Stretching zero-point energy of silylphosphine

Consider the 6 bonds of silylphosphine (SMILES [SiH3]P), leaving out all other motion: 1 is P–Si (2.283 Å, a = 1.32 Å⁻¹); 2 is Si–H (1.493 Å, a = 1.48 Å⁻¹); 3 and 4 are Si–H (1.492 Å, a = 1.47 Å⁻¹); 5 and 6 are P–H (1.430 Å, a = 1.63 Å⁻¹). With Δrᵢ a bond's extension and aᵢ its Morse parameter, let xᵢ = aᵢΔrᵢ ∈ ℝ, pᵢ = −i∂/∂xᵢ and yᵢ = 1 − exp(−xᵢ). Wilson's kinetic matrix and B3LYP/def2-SVP force constants, rounded and without couplings under 0.4%, give symmetric matrices g and f. In cm⁻¹, H = p·gp + y·fy, with

p·gp = 2p₁² + 38p₂² + 37.4(p₃² + p₄²) + 45.9(p₅² + p₆²) − 0.96p₁p₂ − 0.72(p₁p₃ + p₁p₄) − 0.16(p₁p₅ + p₁p₆) − 0.85(p₂p₃ + p₂p₄) − 0.84p₃p₄,
y·fy = 26200y₁² + 32400y₂² + 33300(y₃² + y₄²) + 30800(y₅² + y₆²) + 620y₁y₂ + 670(y₁y₃ + y₁y₄) − 250(y₁y₅ + y₁y₆) + 540(y₂y₃ + y₂y₄) + 570y₃y₄.

Bound its lowest eigenvalue E. All claims are about this model, not about experiment.

Bounds, including any figure marked "at least", are rounded outwards (lower ones down, upper ones up); within lower bounds, ε and d·η/2 are rounded up, and the bonds' energies down. The percentages below come from the printed numbers.

Uncoupled, each bond would be a Morse oscillator with energy √(gᵢᵢfᵢᵢ) − gᵢᵢ/4, in all 228.4105 + 1100.0945 + 2·1106.6339 + 2·1177.5246 = 5896.8220. Since |2gᵢⱼpᵢpⱼ| ≤ ε(gᵢᵢpᵢ² + gⱼⱼpⱼ²) for ε = |gᵢⱼ|/√(gᵢᵢgⱼⱼ), and likewise for f, paying for the cross terms leaves the shares (0.842, 0.92, 0.934, 0.934, 0.991, 0.991) of the gᵢᵢ and (0.955, 0.971, 0.97, 0.97, 0.995, 0.995) of the fᵢᵢ. So E ≥ 204.84 + 1039.99 + 2·1053.49 + 2·1169.3 = 5690.41, and with one quantum in bond 1 the next level is at least 6097.58.

Completing a square with any vector field F(x) gives p·gp ≥ div F − F·g⁻¹F. Take F = N(y − η) for a matrix N with diagonal d, so that div F = Σdᵢ(1 − yᵢ), and put η = f⁻¹d/2. What remains is a quadratic form, and

E ≥ tr N − d·η/2 whenever f − Nᵀg⁻¹N ⪰ 0.

For N = diag(195.2, 1092.8, 1103.3, 1103.3, 1185.5, 1185.5) that matrix has the pivots 7020, 703, 492, 262, 91.1, 2.50, and E ≥ 5865.6 − 50.15. The choice N = √(gf) makes the matrix vanish. Its trace is half the sum of the harmonic frequencies 456.2, 2216.6, 2230.6, 2234.8, 2378.0, 2378.0, which before their rounding is at least 5947.1903. It has d = (228.11, 1109.42, 1115.83, 1115.83, 1189.00, 1189.00) and η = (0.00392, 0.0168, 0.0164, 0.0164, 0.0193, 0.0193), whose unrounded values give d·η/2 ≤ 51.0819.

From above, take the product of exp(−bᵢ(1 − mᵢ)xᵢ + bᵢyᵢ), with b = (114.5, 29.2, 29.84, 29.84, 25.9, 25.9) and means ⟨y⟩ = m = (0.00393, 0.0168, 0.0164, 0.0164, 0.0193, 0.0193). Its energy is 2923.11 (kinetic) + 2923.32 (variances) + 50.95 (m·fm). Ritz's method multiplies it by polynomials in y. Each distance below is to the best opposite bound, 5896.112136 or 5896.112149, relative to the anharmonic correction 51.0819.

method | bound | distance | time
N diagonal | ≥ 5815.45 | 158% | 30 ms
N on bonds that meet (24 entries) | ≥ 5896.1078 | 0.0085% | 40 ms
N full (36 entries) | ≥ 5896.1084 | 0.0073% | 30 ms
degree 0 (1 function) | ≤ 5897.4 | 2.5% | 40 ms
degree 2 (28 functions) | ≤ 5896.130 | 0.035% | 40 ms
degree 4 (210 functions) | ≤ 5896.112207 | 0.00014% | 50 ms
degree 6 (924 functions) | ≤ 5896.112149 | 2.5×10⁻⁵% | 70 ms

Temple's inequality, with the variance 0.002444 at degree 6 and the next level's bound 6097.58, gives E ≥ 5896.112136. That beats the full N. So 5896.112136 ≤ E ≤ 5896.112149 for silylphosphine, and the uncoupled value is too high by at least 0.70.

Forcing some entries of N to zero, and maximizing its trace again, shows what the 5 kinds of pair with the largest |NᵢⱼNⱼᵢ| are worth; the loss is the fall in the lower bound. Couplings are relative to the geometric mean of the diagonal, and the correlation of the y's is the Ritz state's.

pairs | bonds | in g | in f | correlation | loss
(1,3) (1,4) | P–Si, Si–H | −0.042 | 0.011 | −0.020 | 22
(1,5) (1,6) | P–Si, P–H | −0.008 | −0.004 | −0.001 | 8.9
(1,2) | P–Si, Si–H | −0.055 | 0.011 | −0.025 | 23
(2,3) (2,4) | Si–H, Si–H | −0.011 | 0.008 | −0.010 | 5.0
(3,4) | Si–H, Si–H | −0.011 | 0.009 | −0.010 | 3.1

For other masses, recalculate the full N, and the Ritz value at degree 6 with b and m adapted to the new g. A deuteron on bond 2 makes g₂₂ = 19.69 and 5589.3869 ≤ E ≤ 5589.3912. A deuteron on bond 3 makes g₃₃ = 19.34 and 5586.8270 ≤ E ≤ 5586.8312. A deuteron on bond 5 makes g₅₅ = 23.7 and 5567.0379 ≤ E ≤ 5567.0417. In this model deuterium therefore prefers bond 5 (P–H), by at least 19 cm⁻¹.

Gaps and ratios use the printed bounds unless stated. Intermediate decimals and uncertified values are each rounded from full precision. The final lower bound is from Temple's inequality.